Sharing the kinetic energy among the terms of the potential −4/√r + 4 ln r + r⁴

In the continuum in three dimensions, H = −∇² + V(r) (ħ = 1, mass ½), with V(r) = −4/√r + 4 ln r + r⁴. Bound the lowest level E for ℓ = 0, ℓ = 1 and ℓ = 3 by splitting H into three one-term problems. Errors, in brackets, are relative to the kinetic energy.

Bounds are rounded outwards (lower ones down, upper ones up), and the scaled levels ε are rounded down. Errors come from the printed numbers.

Give each term a share x of T = −∇². The lowest level of a sum is at least the sum of the lowest levels, which by scaling are 4^(4/3) ε/x^(1/3) for −4/√r, 4[ε − ½ ln(4/x)] for 4 ln r and x^(2/3) ε for r⁴. Each ε is the level for coefficients of unit size. It depends on λ, where the centrifugal term is (λ² − ¼)/r². Validated node counts bound ε from below. The best shares make ⟨T⟩ equal in the pieces' own ground states. Next, λ²/r² can have its own shares y, so that a piece's kinetic part is proportional to x(−d²/dr² − 1/(4r²)) + yλ²/r², and its own λ is λ√(y/x). The best y make the pieces agree on ⟨1/r²⟩ too. Moments are uncertified, as is a piece's slack, which is its energy in the true state minus its lowest level. Errors are measured from the middle of the true level's interval.

For ℓ = 0, λ = 0.5, and the true level has −2.69840 < E < −2.69839, ⟨T⟩ ≈ 4.36 and ⟨1/r²⟩ ≈ 6.81. With ε = −0.438042, 1.04433 and 3.79967, equal shares give −4.011 − 0.792 + 1.827, or E ≥ −2.98 (6.5%), and ⟨T⟩ ≈ 4.01, 6.00 and 3.65. Shares 0.319, 0.47 and 0.211 give −4.071 − 0.105 + 1.347, or E ≥ −2.83 (3.0%), with ⟨T⟩ ≈ 4.25, 4.26 and 4.25, and ⟨1/r²⟩ ≈ 7.54, 6.92 and 5.14. With both kinds of share:
term | x | y | own λ | ε | level | ⟨1/r²⟩ | share of slack
−4/√r | 0.27 | 0.389 | 0.60015 | −0.413876 | −4.0660 | 6.82 | 26%
4 ln r | 0.45 | 0.488 | 0.52068 | 1.06101 | −0.1256 | 6.83 | 17%
r⁴ | 0.28 | 0.123 | 0.33139 | 3.29222 | 1.4091 | 6.83 | 57%
This sums to E ≥ −2.783 (1.9%), so y removes 36% of the error. The radial function exp(−½(r/b)²) has ⟨H⟩ ≈ 1.5/b² − 4.09106/√b + 0.0729799 + 4 ln b + 3.75b⁴. At b = 0.594 that is 4.2513 − 5.3081 − 2.0105 + 0.4668, so E ≤ −2.600 (2.3%). The radial function exp(−½(r/b)^1.6) has ⟨H⟩ ≈ 0.977966/b² − 3.73317/√b + 0.8471002 + 4 ln b + 10.2755b⁴. At b = 0.472 that is 4.38975 − 5.43384 − 2.15600 + 0.51000, so E ≤ −2.6900 (0.19%).

For ℓ = 1, λ = 1.5, and the true level has 2.91835 < E < 2.91836, ⟨T⟩ ≈ 6.07 and ⟨1/r²⟩ ≈ 1.67. With ε = −0.286611, 1.64114 and 7.10844, equal shares give −2.625 + 1.595 + 3.417, or E ≥ 2.38 (8.9%), and ⟨T⟩ ≈ 2.62, 6.00 and 6.83. Shares 0.179, 0.332 and 0.489 give −3.2292 + 1.5867 + 4.4121, or E ≥ 2.76 (2.6%), with ⟨T⟩ ≈ 6.01, 6.02 and 6.02, and ⟨1/r²⟩ ≈ 1.89, 1.81 and 1.50. With both kinds of share:
term | x | y | own λ | ε | level | ⟨1/r²⟩
−4/√r | 0.1 | 0.222 | 2.2349 | −0.23502 | −3.2150 | 1.68
4 ln r | 0.24 | 0.384 | 1.8974 | 1.80587 | 1.5967 | 1.68
r⁴ | 0.66 | 0.394 | 1.1590 | 5.92699 | 4.4929 | 1.68
This sums to E ≥ 2.874 (0.73%), so y removes 72% of the error. The radial function r exp(−½(r/b)^1.9) has ⟨H⟩ ≈ 2.237005/b² − 3.32488/√b + 1.61203 + 4 ln b + 11.1135b⁴. At b = 0.607 that is 6.07141 − 4.26758 − 0.38488 + 1.50871, so E ≤ 2.9277 (0.15%).

For ℓ = 3, λ = 3.5, and the true level has 12.54568 < E < 12.54569, ⟨T⟩ ≈ 11.0 and ⟨1/r²⟩ ≈ 0.689. With ε = −0.184006, 2.28414 and 14.9234, equal shares give −1.69 + 4.17 + 7.17, or E ≥ 9.6 (27%), and ⟨T⟩ ≈ 1.69, 6.00 and 14.3. Shares 0.0815, 0.182 and 0.7365 give −2.695 + 2.956 + 12.171, or E ≥ 12.43 (1.1%), with ⟨T⟩ ≈ 11.0, 11.0 and 11.0, and ⟨1/r²⟩ ≈ 0.765, 0.745 and 0.670. With both kinds of share:
term | x | y | own λ | ε | level | ⟨1/r²⟩
−4/√r | 0.032 | 0.0955 | 6.0464 | −0.133472 | −2.6694 | 0.690
4 ln r | 0.093 | 0.208 | 5.2343 | 2.62891 | 2.9927 | 0.691
r⁴ | 0.875 | 0.6965 | 3.1227 | 13.3463 | 12.2095 | 0.690
This sums to E ≥ 12.532 (0.12%), so y removes 88% of the error. The radial function r³ exp(−½(r/b)^2.2) has ⟨H⟩ ≈ 5.6917/b² − 3.011154/√b + 2.33017 + 4 ln b + 15.2721b⁴. At b = 0.718 that is 11.04061 − 3.55362 + 1.00503 + 4.05879, so E ≤ 12.5509 (0.047%).